Lowest level of a quantum-well structure with 200 meV barriers

In this cross-section the outer rectangles reach to infinity. The inner columns are 3 and 8 nm wide, and the inner rows, from the top, 8 and 6 nm high.

  1    2   [3]   4
 [5]  [6]  [7]   8
  9  [10] [11] [12]
 13   14  [15]  16

Brackets mark the well material, with V = 0 and effective mass m = 0.1. Elsewhere V = 200 meV and m = 0.1. Bound the lowest level E of −∇·c∇ + V in the plane, where c = (38.1/m) meV·nm², and its binding energy below the continuum of the quantum wells. Then bound the probabilities of some well-occupied rectangles.

Bounds, including those on the binding energy and probabilities, are rounded outwards (lower ones down, upper ones up). Gaps, binding energies and the probabilities' ranges come from the printed bounds.

In meV and nm, c = 381.0 throughout. Motion along any one column or row costs at least that line's one-dimensional lowest level ε.

line | well widths | ε ≥
column 1, 5, 9, 13 | 8 nm | 32
column 2, 6, 10, 14 | 14 nm | 13.3
column 3, 7, 11, 15 | unbounded | 0
column 4, 8, 12, 16 | 6 nm | 47.6
row 1, 2, 3, 4 | 8 nm | 32
row 5, 6, 7, 8 | unbounded | 0
row 9, 10, 11, 12 | unbounded | 0
row 13, 14, 15, 16 | 8 nm | 32

The outermost lines put the continuum's edge between 32.0016 and 32.0017. With ε as the potential along the other axis, and c throughout, the adiabatic bound is E ≥ 14.4 by columns and 8.3 by rows. Hard walls around an 11×14 nm rectangle give E ≤ 381.0×317π²/23716 ≤ 50.3, too high to show binding.

Hersch's method gives each shared border its own number p, and adds p∫ψ² over that border to the energy on one side and −p∫ψ² on the other, which changes nothing in total. Each rectangle then separates into intervals with these Robin coefficients at their ends (c∂ψ/∂n + pψ = 0), and E is at least the lowest rectangle's level. The table gives each interval's two coefficients and its ground state, with rounded constants and coordinates measured within the rectangle, and adds up the exact levels, each rounded down.

rectangle | x ends: ground state | y ends: ground state | level ≥
1 | (open, −42): exp(0.110x) | (−258, open): exp(−0.677y) | 200 − 4.7 − 174.8 = 20.5
2 | (42, −178): cosh(0.498x + 0.23) | (−180, open): exp(−0.472y) | 200 − 94.6 − 85.1 = 20.3
3 | (178, 260): sin(0.277(8−x) + 0.39) | (−58, open): exp(−0.152y) | 29.3 − 8.9 = 20.4
4 | (−260, open): exp(−0.682x) | (−6, open): exp(−0.0157y) | 200 − 177.5 − 0.1 = 22.4
5 | (open, −58): exp(0.152x) | (168, 258): sin(0.275(8−y) + 0.39) | −8.9 + 28.7 = 19.8
6 | (58, −30): cos(0.108x − 0.95) | (38, 180): sin(0.203(8−y) + 0.41) | 4.4 + 15.6 = 20.0
7 | (30, 220): sin(0.201(8−x) + 0.34) | (−2, 58): cos(0.111y + 0.047) | 15.4 + 4.7 = 20.1
8 | (−220, open): exp(−0.577x) | (−140, 6): cosh(0.369(8−y) + 0.043) | 200 − 127.1 − 52.0 = 20.9
9 | (open, −200): exp(0.525x) | (102, −168): cosh(0.442y + 0.70) | 200 − 105.0 − 74.5 = 20.5
10 | (200, −48): sin(0.218x + 0.39) | (140, −38): sin(0.0719y + 0.19) | 18.0 + 1.9 = 19.9
11 | (48, 78): cos(0.182x − 0.61) | (58, 2): cos(0.143y − 0.82) | 12.5 + 7.7 = 20.2
12 | (−78, open): exp(−0.205x) | (172, 140): cos(0.308y − 0.97) | −16.0 + 36.0 = 20.0
13 | (open, −240): exp(0.630x) | (open, −102): exp(0.268y) | 200 − 151.2 − 27.4 = 21.4
14 | (240, −220): sinh(0.576x + 1.6) | (open, −140): exp(0.367y) | 200 − 126.4 − 51.5 = 22.1
15 | (220, 196): sin(0.276x + 0.45) | (open, −58): exp(0.152y) | 28.9 − 8.9 = 20.0
16 | (−196, open): exp(−0.514x) | (open, −172): exp(0.451y) | 200 − 100.9 − 77.7 = 21.4

Hence E ≥ 19.8, set by rectangle 5. Subdividing tightens this. Each row below uses the optimal p on its grid for the lower bound, and Rayleigh–Ritz with piecewise biquadratic functions for the upper one. Those end in exponential tails.

parts per inner side | per open side | numbers p | lower | upper | gap/binding | time
1 | 1 | 24 | 20.19 | 23.26 | 28% | 7 ms
2 | 2 | 112 | 20.83 | 21.37 | 5.0% | 20 ms
4 | 4 | 480 | 21.08 | 21.21 | 1.2% | 50 ms
8 | 8 | 1984 | 21.163 | 21.196 | 0.31% | 0.2 s
16 | 17 | 8580 | 21.1871 | 21.1952 | 0.075% | 1.6 s

It binds by 10.8064 to 10.8146 meV (the table divides by the first), where the adiabatic bound allows 17.7 and the certificate 12.3.

Add a potential ±v where the ground state has probability P. As a trial state it gives E(±v) ≤ E ± vP, so with E ≤ 21.1952, Hersch's lower bounds on E(+v) and E(−v) confine P.

place | v | E(+v) ≥ | E(−v) ≥ | proved range of P | best trial state
7 | 2 | 21.8081 | 20.4827 | 30.6% to 35.7% | 33.2%
11 | 2 | 21.6647 | 20.6273 | 23.4% to 28.4% | 25.9%
6 | 5 | 21.6762 | 20.5923 | 9.6% to 12.1% | 10.8%
5 | 2 | 21.3007 | 21.0064 | 5.2% to 9.5% | 7.3%
the barrier | 5 | 21.2811 | 21.0432 | 1.7% to 3.1% | 2.4%